Bosons with density-assisted hopping on the comb at filling 1

Each site of the infinite comb (a backbone of A sites, each with one B site hanging from it) holds any number of bosons, n = b†b. An A site (1/2 of all) has 2 backbone bonds and 1 tooth bond, and a B site has 1 tooth bond.
H = −Σ_backbone K_ij − Σ_tooth K_ij + Σ u_i, with K_ij = b_i†b_j + 0.05b_i†(n_i + n_j)b_j + h.c. and u = n(n − 1).
Bound e, the lowest energy per site at mean density ⟨n⟩ = 1.

Bounds and percentage ranges are rounded outwards (lower ends down, upper ends up), and the tail's coefficients down. Gaps and other percentages come from the printed numbers.

Anderson's bound writes H as a sum of overlapping cluster Hamiltonians h, each at least its lowest level. A chemical potential handles the density: replacing u by v = u + 1.06n shifts e by 1.06. Each h conserves N = Σ n, so small N can be diagonalized (levels at or near the minimum are rounded down, to certified floors). For the tail of large N, h is bounded by a sum of one-site floors, since K_ij ≤ κ_i + κ_j with κ = 0.95n + 0.1n².
A backbone bond has h = −K₁₂ + (1/3)(v₁ + v₂). On |1, 1⟩, |2, 0⟩ (symmetrized) it is [53/75, −2.1; −2.1, 103/75]. For N = 0…6 the lowest levels are 0, −0.647, −1.086, −1.305, −1.298, −1.064, −0.6. For whole n the floor is (7/30)n² − 0.93n ≥ 0.7n − 2.79 on each end, so h ≥ 0.7N − 5.58, which is at least −0.68 from N = 7 on.
A tooth bond, from A to B, has h = −K₁₂ + (1/3)v₁ + v₂. On |0, 2⟩, |1, 1⟩, |2, 0⟩ it is [4.12, −1.05√2, 0; −1.05√2, 106/75, −1.05√2; 0, −1.05√2, 103/75]. For N = 0…4 the lowest levels are 0, −0.354, −0.3552, 0.035, 0.83. For whole n the floor is (7/30)n² − 0.93n ≥ n − 299/75 on A and 0.9n² − 0.89n ≥ n − 0.99 on B, so h ≥ N − 4.9767, which is at least 0.0233 from N = 5 on.
So e ≥ −1.06 + 1/2 × (−1.305) + 1/2 × (−0.3552) ≥ −1.891.

For the star of bonds around an A site, let h be 0.7u + 0.48n at the centre, plus the mean of 0.3u + 0.57n − K over its 2 backbone neighbours, plus u + 1.05n − K for its tooth neighbour. For N = 0…8 the lowest levels are 0, −0.646, −1.034, −1.27, −1.384, −1.3862, −1.281, −1.072, −0.758, and none is below −0.342 from there to N = 11. For whole n the floor is 0.5n² − 2.12n ≥ 0.4n − 3.06 on the centre, 0.1n² − 0.34n ≥ 0.4n − 1.36 on each of 2 tips and 0.9n² − 0.9n ≥ 0.4n − 0.4 on one tip, so h ≥ 0.4N − 6.18, which is at least −1.38 from N = 12 on. The stars add up to H with u replaced by u + 1.05n, so e ≥ −1.05 + 1/2 × (−1.3862) ≥ −1.744.

Trial states bound e from above. The best Gutzwiller product of one-site states that was found has probabilities P(0), P(1), … ≈ 0.160, 0.417, 0.308, 0.097, 0.016, 0.002, <0.001, … with |⟨b⟩| = 1.16 on A, and 0.484, 0.435, 0.076, 0.005, <0.001, … with |⟨b⟩| = 0.75 on B. From its unrounded amplitudes, on-site energy 0.806 and hopping −2.438 give e ≤ −1.632. Products of clusters of 2 sites, holding all the tooth bonds, give −1.647. Matrix-product states of bond dimension 2, 4, 8 and 12 give −1.676, −1.682, −1.683 and −1.683.

In the table, a cluster's bonds first have equal weights within a class, each with its share of its ends. Then each u, n and bond gets its own weight. The chemical potential is optimized for every entry. Sectors up to the listed N (lower for a row's smaller clusters) are certified one by one, on symmetric states, which hold the lowest level by Perron–Frobenius. A double star is a bond and every bond that touches it. An asterisk means that the tail's floor is reached, so a higher N could do better. Gaps from the reweighted bounds to −1.683 are relative to T = 2.43, the size of the hopping energy in the matrix-product state.
clusters | sites | N ≤ | states in the largest sector | e ≥ (equal) | e ≥ (reweighted) | gap | seconds
bonds | 2, 2 | 24 | 25 | −1.890 | −1.843* | 6.6% | 0.2
stars | 4 | 14 | 372 | −1.753 | −1.743 | 2.5% | 0.4
sections 2 sites long | 4 | 14 | 344 | −1.771 | −1.771 | 3.6% | 0.2
sections 3 sites long | 6 | 21 | 33176 | −1.731 | −1.728 | 1.9% | 10
double stars | 6, 4 | 21 | 32890 | −1.737 | −1.717 | 1.4% | 7

Once averaged over the lattice's symmetries, a state has the same ⟨n⟩, ⟨u⟩ and ⟨K⟩ throughout each class, and reweighting exploits that. The optimum of the equally weighted double stars has these uncertified averages (leaving out a cluster whose bonds' best weights are nearly 0, where any missing share lies):
part | averages | its best share of the class's u or K
α: 2 A sites of degree 3 | ⟨n⟩ = 1.36, ⟨u⟩ = 1.20 | 0.87
β: 2 A sites of degree 1 | ⟨n⟩ = 1.55, ⟨u⟩ = 1.56 | 0.12
γ: 2 B sites of degree 1 | ⟨n⟩ = 0.59, ⟨u⟩ = 0.14 | 1.00
1 backbone bond α–α | ⟨K⟩ = 2.82 | 0.54
2 backbone bonds α–β | ⟨K⟩ = 3.11 | 0.45
2 tooth bonds α–γ | ⟨K⟩ = 1.85 | 1.00
After reweighting, ⟨u⟩ = 1.31 on A sites, ⟨u⟩ = 0.14 on B sites, ⟨K⟩ = 3.00 on backbone bonds and ⟨K⟩ = 1.88 on tooth bonds. Leaving the weights of n, of u or of the bonds unoptimized gives −1.724, −1.728 or −1.729. With all weights free, also making equivalent sites agree on every P(n) up to n = 4 adds nothing visible. Thus −1.717 ≤ e ≤ −1.683, and the Gutzwiller bound is too high by 2.0% to 3.5% of T.

With the hopping scaled by s, using reweighted stars:
s | e ≥ | Gutzwiller e ≤ | its largest |⟨b⟩|
1/4 | −0.166 | −0.085 | 0.83
1/2 | −0.599 | −0.502 | 1.02
3/4 | −1.146 | −1.040 | 1.11
5/4 | −2.367 | −2.254 | 1.19
As e is concave in s, the true hopping energy at s = 1 is at least (−2.367 + 1.683)/0.25 = −2.736 and at most (−1.683 + 0.599)/0.5 = −2.168.